Frustrated array of π junctions on the anisotropic triangular lattice: moment bootstrap

On the infinite anisotropic triangular lattice (parallel chains, joined by zigzag bonds), each site has a phase θ and an integer charge n = −i∂/∂θ. A site has 2 chain bonds and 4 zigzag bonds. With θ_ij = θ_i − θ_j,
H = ½ Σ n_i² + 0.1 Σ_chain cos θ_ij + 0.2 Σ_zigzag cos θ_ij.
Bound the ground-state energy per site, e.

Bounds and proved ranges are rounded outwards (lower ends down, upper ends up). Gaps come from the rounded bounds.

A first lower bound is an uncertainty relation. Let C + iS = −0.1 Σ_chain exp i(θ − θ_j) − 0.2 Σ_zigzag exp i(θ − θ_j) around a site, so that C² + S² ≤ 1. For A = n − i(0.6)S, A†A ≥ 0 reads n² ≥ 0.6C − 0.36S². A site's energy is at least ½n² − ½C ≥ 0.18C² − 0.2C − 0.18, so e ≥ −53/225.

Trial states give the upper bounds −0.0048 from a mean-field product with |⟨exp iθ⟩| = 0.42; −0.0192 from a product of clusters of 4 sites.

The bootstrap works with the moments of a large periodic lattice's ground state, which stays a ground state when averaged over the space group, complex conjugation, the global phase and (θ, n) → (−θ, −n). Let 1 be a neighbour of site 0 across a chain bond and 2 be a neighbour across a zigzag bond, with a prime for another such neighbour, and average over the choices. Products are Weyl-ordered. Then
e = ½⟨n²⟩ + 0.1⟨cos(θ₀ − θ₁)⟩ + 0.4⟨cos(θ₀ − θ₂)⟩.
Minimizing this under constraints that the ground state obeys gives a lower bound. For any operators O, the matrix ⟨O†O′⟩ is positive (positivity), and ⟨[H, O]⟩ = 0 (stationarity). As no O can lower the energy, the matrix G(O, O′) = ½⟨O†[H, O′] + O′†[H, O]⟩ is positive too (stability). For example,
⟨[H, n₀ exp i(θ₀ − θ₁)]⟩ = 0.05 + 0.05⟨cos(θ₁ − θ₁′)⟩ + 0.4⟨cos(θ₁ − θ₂)⟩ − ⟨n₀n₁ cos(θ₀ − θ₁)⟩ + ⟨n₀² cos(θ₀ − θ₁)⟩ − 0.05⟨cos(2θ₀ − 2θ₁)⟩ − 0.05⟨cos(2θ₀ − θ₁ − θ₁′)⟩ − 0.4⟨cos(2θ₀ − θ₁ − θ₂)⟩ = 0
⟨[H, n₀ exp i(θ₀ − θ₂)]⟩ = 0.1 + 0.1⟨cos(θ₁ − θ₂)⟩ + 0.3⟨cos(θ₂ − θ₂′)⟩ − ⟨n₀n₂ cos(θ₀ − θ₂)⟩ + ⟨n₀² cos(θ₀ − θ₂)⟩ − 0.1⟨cos(2θ₀ − 2θ₂)⟩ − 0.1⟨cos(2θ₀ − θ₁ − θ₂)⟩ − 0.3⟨cos(2θ₀ − θ₂ − θ₂′)⟩ = 0
G(n, n) = −0.1⟨cos(θ₀ − θ₁)⟩ − 0.4⟨cos(θ₀ − θ₂)⟩
G(exp(iθ), exp(iθ)) = 1/2
G(n exp(iθ), n exp(iθ)) = 1/8 + (3/2)⟨n²⟩ − 0.1⟨cos(θ₀ − θ₁)⟩ − 0.4⟨cos(θ₀ − θ₂)⟩
G(exp(iθ), n exp(iθ)) = 1/4 + ⟨n²⟩

The first rung is positivity for the operators 1, n₀, and n_j and exp ±iθ_0j for the 6 neighbours j of site 0. Later rungs add stationarity and stability, which grow with the moments in use, and these groups of operators (not counting any that the first rung has):
phases (19 operators): exp iθ within two steps
two-step (54 operators): exp iθ_ik for two-step paths ijk that contain site 0
doubles (12 operators): exp 2iθ_ij on bonds at site 0
kicks (38 operators): exp iθ_i times 1, n_i, n_j or exp iθ_ij on the same bonds
currents (24 operators): n_i exp ±iθ_ij there
Each dual certificate is checked in interval arithmetic. Its residual is controlled by a priori bounds from ⟨n²⟩ ≤ 1.0, which holds because e is at most the energy of n = 0.

Each row keeps the earlier constraints. Where there was a choice, the first column shows the gap that each candidate would leave, and the best was taken. Gaps to −0.0192 are relative to the best trial state's gain over the state n = 0, which is 0.0192.
gap if added | added | moments | largest matrix | e ≥ | gap | seconds (other candidates excluded)
– | first rung | 21 | 20 | −0.0983 | 412% | 0.02
phases 412%, two-step 306%, doubles 404%, kicks 221%, currents 222%, stationarity 412%, stability 412% | kicks | 72 | 38 | −0.0616 | 221% | 0.04
phases 208%, two-step 219%, doubles 221%, currents 221%, stationarity 212%, stability 220% | phases | 106 | 50 | −0.0592 | 208% | 0.05
two-step 208%, doubles 208%, currents 208%, stationarity 201%, stability 205% | stationarity | 106 | 50 | −0.0578 | 201% | 0.07
two-step 201%, doubles 201%, currents 201%, stability 188% | stability | 517 | 50 | −0.0552 | 188% | 0.6
two-step 187%, doubles 188%, currents 174% | currents | 517 | 50 | −0.0526 | 174% | 0.9
two-step 155%, doubles 172% | two-step | 847 | 98 | −0.0490 | 155% | 2
– | doubles | 975 | 110 | −0.0489 | 155% | 2
The last rung has 94 stationarity equations. Its gap is 187% without currents, 172% without two-step, 163% without stability, 161% without stationarity and still 155% without any one of doubles, phases or kicks.

Some optimal moments of the first and last rungs follow. They are uncertified, and quantities at an optimum use their unrounded values. Extremizing a moment on the last rung, with the energy held below the best trial state's, proves a range for it. A dash marks a first-rung moment that isn't in e.
moment | first rung | last rung | proved range
⟨n²⟩ | 0.10 | 0.12 | 0.03 to 0.27
⟨cos(θ₀ − θ₁)⟩ | −0.21 | 0.03 | −0.29 to 0.40
⟨cos(θ₀ − θ₂)⟩ | −0.31 | −0.28 | −0.46 to −0.08
⟨n₀n₁⟩ | – | 0.001 | −0.10 to 0.10
⟨cos(2θ₀ − 2θ₁)⟩ | – | −0.01 | −0.14 to 0.13
At the last optimum, G(exp(iθ), n exp(iθ))² ≤ G(exp(iθ), exp(iθ)) G(n exp(iθ), n exp(iθ)) reads 0.369² ≤ 0.500 × 0.413. In all, −0.0489 ≤ e ≤ −0.0192. Fitted to the last rung's moments, the operator A ≈ n₀ + 0.056i Σ_chain sin θ_0j + 0.22i Σ_zigzag sin θ_0j + 0.0054i Σ_chain sin 2θ_0j + 0.03i Σ_zigzag sin 2θ_0j has ⟨A†A⟩ = 0.00073 before rounding, against 0.12 for its first term alone, so its square is a nearly tight constraint.

With kicks, phases, stationarity, stability and currents added, at other Josephson couplings:
factor | e ≥ | trial state's e | ⟨n²⟩
1/4 | −0.0028 | −0.0012 | 0.0045 to 0.0133
1/2 | −0.0120 | −0.0049 | 0.014 to 0.073
2 | −0.196 | −0.137 | 0.13 to 0.52
4 | −0.582 | −0.512 | 0.39 to 0.74